The order of the low levels of Be₂Li⁹⁺ (isosceles triangle with apex angle 90°, R = 0.8 bohr)

Two electrons move in the continuum around fixed nuclei: Be(1) and Li are each a distance R from Be(2), at an angle of 90°, where R = 0.8. In atomic units Ĥ = h₁ + h₂ + 1/r₁₂, with h = −∇²/2 − 4/r_Be(1) − 4/r_Be(2) − 3/r_Li. Energies omit the nuclear repulsion, 12/0.8 + 16/0.8 + 12/1.131 ≈ 45.61. The point group is Cs, with Be(1) at (0.55, 0, 0), Be(2) at (−0.18, −0.32, 0) and Li at (−0.50, 0.42, 0). Levels are numbered 1¹A′, 2¹A′, … in each sector. How much of their order can be proved?

Bounds are rounded outwards (lower ones down, upper ones up). Gaps come from the printed numbers.

The states of h below −5.2 are counted by the eigenvalues above 1 of its Birman–Schwinger kernel. Expanding that in 1518 Sturmians, with a bound on the rest, shows that eigenvalue number 13 is at most 0.951, so there are only 12: 9×a′ + 3×a″. Gaussian orbitals |i⟩ approximate those, and 3×a″ + 8×a′ more allow for correlation. Bounds on their residuals prove h ≥ Σ eᵢ|i⟩⟨i| − 5.2(1 − P), where P projects on all 23. These are the main ones used below, with their radius about the centre of charge, their mean inverse distance from each kind of centre (which shows where they sit) and their e:

orbital | √⟨r²⟩ | ⟨1/r_Be(1)⟩ | ⟨1/r_Be(2)⟩ | ⟨1/r_Li⟩ | e
1a′ | 0.521 | 2.09 | 3.14 | 1.32 | −17.656
2a′ | 0.653 | 3.35 | 2.12 | 1.15 | −14.437
3a′ | 0.742 | 1.01 | 1.78 | 2.97 | −12.089
1a″ | 0.840 | 1.24 | 1.41 | 1.10 | −9.037
4a′ | 1.0 | 1.26 | 1.28 | 1.23 | −7.924

Without repulsion a configuration has its bare energy, the sum of its e. A state with an electron outside P is only known to lie above −17.656 − 5.2 = −22.856, a ceiling on every bound from these orbitals. Bazley's projection restores part of the repulsion: by Cauchy–Schwarz, 1/r₁₂ is at least the operator that is (Q r₁₂ Q)⁻¹ on a set Q of configurations and 0 elsewhere, so that replacement lowers every level. Here Q holds all 529 products, and the true Ĥ in the same space gives upper bounds (15 s). Each gap is relative to the level's distance below the one-electron ion at −17.651.

level | leading configuration (uncertified) | its bare energy | lower | upper | gap
1¹A′ | (1a′)² 98% | −17.656 − 17.656 = −35.312 | −33.466 | −33.346 | 0.76%
1³A′ | 1a′ 2a′ over 99% | −17.656 − 14.437 = −32.093 | −30.894 | −30.866 | 0.21%
2¹A′ | 1a′ 2a′ 95% | −17.656 − 14.437 = −32.093 | −30.065 | −29.881 | 1.5%
2³A′ | 1a′ 3a′ over 99% | −17.656 − 12.089 = −29.745 | −28.595 | −28.566 | 0.27%
3¹A′ | 1a′ 3a′ 95% | −17.656 − 12.089 = −29.745 | −28.253 | −28.139 | 1.1%
4¹A′ | (2a′)² 95% | −14.437 − 14.437 = −28.874 | −27.086 | −26.895 | 2.1%
1³A″ | 1a′ 1a″ over 99% | −17.656 − 9.037 = −26.693 | −25.542 | −25.507 | 0.45%
3³A′ | 2a′ 3a′ over 99% | −14.437 − 12.089 = −26.526 | −25.478 | −25.451 | 0.35%
1¹A″ | 1a′ 1a″ 98% | −17.656 − 9.037 = −26.693 | −25.354 | −25.268 | 1.1%
5¹A′ | 2a′ 3a′ 94% | −14.437 − 12.089 = −26.526 | −25.307 | −25.225 | 1.1%
4³A′ | 1a′ 4a′ 99% | −17.656 − 7.924 = −25.580 | −24.518 | −24.483 | 0.51%

The same calculation puts every other level at −24.360 or above, so exactly 6·1 + 5·3 = 21 states lie lower, counting each level's spin and spatial degeneracy. The proved order is 1¹A′ < 1³A′ < 2¹A′ < 2³A′ < 3¹A′ < 4¹A′ < 1³A″ < 3³A′ < {1¹A″, 5¹A′} < 4³A′, with overlapping enclosures in braces. Repulsion puts 3³A′ below 1¹A″, although 2a′ 3a′ starts 0.167 above 1a′ 1a″.

Separate Temple–Lehmann bounds with correlated Gaussians narrow 1¹A′ to [−33.352997, −33.352393], 1³A′ to [−30.868426, −30.867829], 2¹A′ to [−29.8982, −29.8918], 3¹A′ to [−28.163, −28.146], 4¹A′ to [−26.930, −26.907] and 1³A″ to [−25.51475, −25.51247].

Where one configuration makes up at least half of both a triplet and a singlet of the same symmetry, the best of these enclosures test Hund's rule. The means are those of the pure configuration in each spin:

configuration | levels | ⟨r₁₂⟩ | ⟨1/r₁₂⟩ | singlet − triplet | lower level
1a′ 2a′ | 1³A′, 2¹A′ | 0.910, 0.583 | 1.23, 2.37 | [0.969629, 0.976626] | triplet
1a′ 3a′ | 2³A′, 3¹A′ | 0.957, 0.821 | 1.19, 1.65 | [0.403, 0.449] | triplet
1a′ 1a″ | 1³A″, 1¹A″ | 0.963, 0.857 | 1.21, 1.49 | [0.15847, 0.24675] | triplet
2a′ 3a′ | 3³A′, 5¹A′ | 1.06, 0.999 | 1.07, 1.31 | [0.144, 0.253] | triplet